# Onsager's bound, improved by the squares of the random-phase approximation: one Cl–O σ bond and one lone pair of ClO⁻ at 1.65 Å

ClO⁻, with its nuclei 1.65 Å apart along z. We keep 4 electrons in 3 localized RHF/cc-pVDZ orbitals, and freeze the other 22. Filled in the mean field: 1 = σ(Cl–O), 2 = p(O). Empty: 3 = σ*(Cl–O).

H = Σ h_pq E_pq + ½ Σ (pq|rs) (E_pq E_rs − δ_qr E_ps), where E_pq = a†_p↑ a_q↑ + a†_p↓ a_q↓. It is defined by these rounded integrals, in millihartree, with h_pq = h_qp and (pq|rs) = (qp|rs) = (rs|pq). Any others are zero.
h11 = −2163, h22 = −1919, h33 = −1548, h13 = 368
(11|11) = 650, (11|22) = 516, (11|33) = 581, (22|22) = 753, (22|33) = 582, (33|33) = 611
(12|12) = 27, (13|13) = 161, (23|23) = 29
(11|13) = −32, (22|13) = −179, (33|13) = −109
(12|23) = −23

Proved bounds are rounded outwards, the gaps between them come from the printed numbers, and a number after “at most” is rounded up. Means, estimates and other approximate numbers below are rounded one at a time, so a list of them can miss its exact total in the last digit, and one that shows as zero may just be small. The bounds and gains that are used to compare choices come from unrounded coefficients, so a proof with rounded ones can differ from them. Choices that are combined are tuned again together, so their gains do not simply add.

The aim is to bound the lowest energy E of 4 electrons from below, by writing H as nonnegative operators plus a one-electron operator. Write E12 for E_pq with p = 1 and q = 2, n1 = E11, T12 = E12 + E21 and |A|² = A†A.

## The repulsion as a sum of squares

Measure the densities from their mean-field values: δn1 = n1 − 2, δn2 = n2 − 2 and δn3 = n3. Let X_pq be δn_p for p = q and T_pq for p < q, and W = ½ Σ (pq|rs) X_pq X_rs, summed over p ≤ q and r ≤ s. Then H − W = Σ h_pq E_pq + J − S. Here J is the mean field's Hartree potential less its Hartree energy, and S = ½ Σ (pr|rq) E_pq is the self-interaction:
J = −4870 + 2332 n1 + 2538 n2 + 2326 n3 − 422 T13
S = 419 n1 + 404.5 n2 + 400.5 n3 − 82 T13

Completing the square in each X in turn (a Cholesky factorization) writes W as a sum of squares of Hermitian operators, whose weights are all positive: δn1 325, δn2 172, δn3 25, T12 14, T13 38, T23 4.7. Dropping W, as Onsager did, leaves
H ≥ −4870 − 250 n1 + 214.5 n2 + 377.5 n3 + 28 T13
A one-electron operator is least when the lowest eigenvectors of its matrix are filled with two electrons each. Its eigenvalues, rounded down, are −251.3, 214.5 and 378.7, so E ≥ −4870 − 2·251.3 + 2·214.5 = −4943.6. Here and below, weights and slacks are shown rounded, but the weights' signs and the bounds on the eigenvalues were checked in exact arithmetic.

## A trial state

H is small enough to diagonalize numerically, so we use the ground state and its energy to choose a short trial state, allowing up to seven configurations and 26 determinants in all. For an upper bound, mix these configurations, where |220⟩ means a†_1↑ a†_1↓ a†_2↑ a†_2↓ acting on the vacuum, and so on:
φ1 = |220⟩
φ2 = |022⟩
φ3 = |202⟩
The determinant |220⟩ has the energy −2·2163 − 2·1919 + 650 + 753 + 4·516 − 2·27 = −4751. By the Slater–Condon rules, the lower triangle of ⟨φi|H + 4751|φj⟩ is
φ1: 0
φ2: 161, 1451
φ3: 29, 27, 592
Take ψ = 20 φ1 − 2 φ2 − φ3. Then ⟨ψ|H + 4751|ψ⟩ = −7536 and ⟨ψ|ψ⟩ = 405, so E ≤ −4751 − 7536/405 ≤ −4769.6.

## Where the slack is

Dropping W treats every X as if it could stay at zero. But in |220⟩ a transition density T_ia, from an orbital i to an emptier orbital a, has ⟨T_ia²⟩ = n_i − n_a, so the loss should be near ½ Σ (n_i − n_a)(ia|ia) = 161 + 29 = 190. The bounds are in fact about 174.0 apart, of which ⟨W⟩ in ψ is 158.2, and 15.8 is the one-electron operator's mean in ψ above its minimum.

## Squares that nearly vanish on the ground state

The de-excitation E_ia gives zero on the mean-field state, so a square built around it wastes little. With a little T_ia added, w E_ia + c T_ia = (w + c) E_ia + c E_ai has the form of an annihilation operator of the random-phase approximation. For any C = Σ c_pq X_pq and w > 0,
|w E_ia + C|²/w = w E_ai E_ia + ½ (T_ia C + C T_ia) + C²/w + ½ [E_ai − E_ia, C].
The two middle terms come out of W. The commutator is a one-electron operator, by [E_pq, E_rs] = δ_qr E_ps − δ_ps E_rq. The first term has to be paid for by the gap between the two orbitals' levels, which are the coefficients of n_i and n_a in the bound on H above. The operator E_ai E_ia is at most 2, and vanishes if a is empty or i is full, so for any split w = u + v with u, v ≥ 0,
2u (2 − n_i) + 2v n_a − w E_ai E_ia ≥ 0.
Subtracting this from H raises level i by 2u and lowers level a by 2v. For an estimate take C = c T_ia alone. It uses up the term ½ K T_ia² of W, where K = (ia|ia), when c + c²/w = K/2, and its commutator c (n_a − n_i) then gains c for each electron that i has more than a. The levels meet when 2w + 2c reaches their gap Δ, which gives c = KΔ/(2K + 2Δ).

| excitation i → a | K | Δ | c | w | estimated gain |
| --- | --- | --- | --- | --- | --- |
| 1 → 3 | 161 | 627.5 | 64 | 250 | 128 |
| 2 → 3 | 29 | 163 | 12.3 | 69 | 25 |

Excitations that share an orbital have to share its distance from the Fermi level, so begin with the best set that share none, leaving out any that gains under a tenth as much as the largest. That is 1 → 3 alone, for an estimated gain of 128. Once T_ia² is used up, W can stay positive only if its other terms with T_ia go too. So each further X_pq enters C with about (ia|pq)/(1 + 2c/w), less whatever any other squares already take of that coupling. Since all the levels have to fit around one Fermi level, we take w and its split into u and v from a numerical optimization of every coefficient, and then tune them to suit this rule for C.

For 1 → 3 take u = 210 and v = 32:
840 − 420 n1 + 64 n3 − 242 E31E13 ≥ 0
|242 E13 + C13|²/242 ≥ 0, with C13 = 63.7 T13 − 21 δn1 − 117 δn2 − 71 δn3
½ [E31 − E13, C13] = −63.7 n1 + 63.7 n3 + 25 T13

Subtract all these nonnegative operators from H. An exact Cholesky factorization confirms that what remains of W is still a sum of squares. Its terms in the T_ia² are roughly
0.033 T13² + 15 T23²
Dropping it leaves
H ≥ −5710 + 233.7 n1 + 214.5 n2 + 249.8 n3 + 3 T13
Its eigenvalues, rounded down, are 214.5, 233.1 and 250.3, so E ≥ −5710 + 2·214.5 + 2·233.1 = −4814.8.

The lower bound is at most 45.2 below the upper bound. Evaluating each nonnegative part in ψ shows where that slack lies.

| part | slack |
| --- | --- |
| the bound on E31E13 | 5.1 |
| the square for 1 → 3 | 9.5 |
| what remains of W | 29.0 |
| the one-electron part | 1.7 |
| rounding of the total and of the rows above | −0.1 |

## What to add next

- A square for another excitation takes its exchange integral out of W, but competes for the same gaps.
- The bound on E_ai E_ia is loose when both electrons have moved from i to a. Squares of pair operators can put that slack to use. A plain square leaves a loss of K − 2c = K²/(K + Δ), which is roughly twice the pair's true correlation energy, so they should win back about half of that.
- Any sum q of the δn is an integer, so q(q + 1) ≥ 0 and q(q − 1) ≥ 0. Subtracting a multiple of the first spends some of W to lower those orbitals' levels, and of the second to raise them, which can leave more room for u and v.
- A leftover term in T_ia lets the one-electron part mix i and a without paying any repulsion. Centring the squares on another density adds that density's potential, which can cancel the term.

With every coefficient optimized numerically, the inequalities used so far would give about −4813.4. The table has a selection of candidates. The last column is how much each candidate would add to that, optimized in the same way (computed, not proved).

| candidate | evidence | gain |
| --- | --- | --- |
| a square for 2 → 3 | what remains of W's T23² term is 26 in ψ, and level 3 is now 35 above level 2 | 17.7 |
| pair squares for 1 → 3 | ½ K²/(K + Δ) ≈ 16.4 | 12.9 |
| a downward shift of levels 1 and 3 | now at 234 and 250 | 0.0 |
| an upward shift of levels 1 and 3 | now at 234 and 250 | 0.0 |
| new centres | T13 has the coefficient 3, and level 3 is now 16 above level 1 | 0.6 |

Go through the best candidates in order of gain, keeping each that still adds enough to those already kept, up to three now and two more in a second and last round. What counts as enough is set afresh in each round, from its best gain and the distance to the upper bound. Take a square for 2 → 3 and pair squares for 1 → 3, for a bound of about −4780.0.

After that the others would add: a downward shift of levels 1 and 3, 0.0; an upward shift of levels 1 and 3, 1.8; new centres, 1.6.

Take an upward shift of levels 1 and 3 and new centres as well, for a bound of about −4776.0.

## The improved proof

Start again from Onsager's form of H, with new weights and with operators D in place of the C. The weights are found as before, and the D follow the same rule as the C. With that rule and the rounding, the proof can fall short of the optimized bound.

With the pair operator P_p = a_p↓ a_p↑, the bound on E_ai E_ia still holds after subtracting 2u |P_i†|² + 2v |P_a|². Put in their place 2u |P_i† + t P_a†|² + 2v |P_a + t P_i|², which nearly vanish if −t is near the amplitude for moving the pair from i to a. Since 2 (P_a†P_i + P_i†P_a) = T_ia² − 2 E_ai E_ia + n_a − n_i, 2|P_i|² ≤ n_i and 2|P_a†|² ≤ 2 − n_a, that gives
2u (2 − n_i) + 2v n_a + ½ s (T_ia² + n_a − n_i) + u t² (2 − n_a) + v t² n_i − w E_ai E_ia ≥ 0,
where s = 2 (u + v) t and w = u + v + s. We round u t² and v t² up.

For 1 → 3 take u = 237, v = 0 and s = 61, so that t ≈ 0.13:
956 − 504.5 n1 + 26.5 n3 + 30.5 T13² − 298 E31E13 ≥ 0
|298 E13 + D13|²/298 ≥ 0, with D13 = 43.6 T13 − 25 δn1 − 138 δn2 − 84 δn3
½ [E31 − E13, D13] = −43.6 n1 + 43.6 n3 + 29.5 T13

For 2 → 3 take u = 71 and v = 0:
284 − 142 n2 − 71 E32E23 ≥ 0
|71 E23 + D23|²/71 ≥ 0, with D23 = 12.3 T23 − 17 T12
½ [E32 − E23, D23] = −12.3 n2 + 12.3 n3 − 8.5 T13

To shift the levels take
77(δn1 + δn3)(δn1 + δn3 − 1) ≥ 0

To recentre, replace each X by X − x in the D and in what remains of W, and each E_ia in its square by E_ia − x_ia/2. These squares stay nonnegative, and the commutators don't change. The x are tuned numerically along with the weights, and x_ia tends to have the opposite sign to the leftover coefficient of T_ia:
−0.04 for δn1, −0.02 for δn2, 0.06 for δn3, −0.02 for T13
The old squares minus the new ones is linear in the X, and joins the one-electron part. It is Σ (pq|rs) x_pq (X_rs − ½ x_rs) + ½ Σ (w − 2s) x_ia (T_ia − ½ x_ia), less 2λ q(x)(q − ½ q(x)) for each shift λ q(q ± 1), where q(x) is q at X = x. That comes to
2.057 − 3.9 n1 + 2.8 n2 + 0.88 n3 − 6.66 T13

Subtract all these nonnegative operators from H. An exact Cholesky factorization confirms that what remains of W is still a sum of squares. Its terms in the T_ia² are roughly
0.021 T13² + 0.069 T23²
Dropping it leaves
H ≥ −6261.943 + 371.2 n1 + 371.6 n2 + 372.98 n3 + 0.34 T13
Its eigenvalues, rounded down, are 371.1, 371.6 and 373, so E ≥ −6261.943 + 2·371.1 + 2·371.6 = −4776.543.

The lower bound is at most 7.0 below the upper bound. Evaluating each nonnegative part in ψ shows where that slack lies.

| part | slack |
| --- | --- |
| the bound on E31E13 | 0.5 |
| the square for 1 → 3 | 1.2 |
| the bound on E32E23 | 0.4 |
| the square for 2 → 3 | 2.0 |
| 77(δn1 + δn3)(δn1 + δn3 − 1) | 0.4 |
| what remains of W | 2.2 |
| the one-electron part | 0.2 |
| rounding of the total and of the rows above | 0.1 |

## Result

So, rounding outwards, −4776.6 ≤ E ≤ −4769.6 is proved for this Hamiltonian. The window is 7.0 millihartree wide, against the 18.6 by which the upper bound lies below the mean-field determinant. Diagonalizing in floating point gives E ≈ −4769.9, which isn't part of the proof.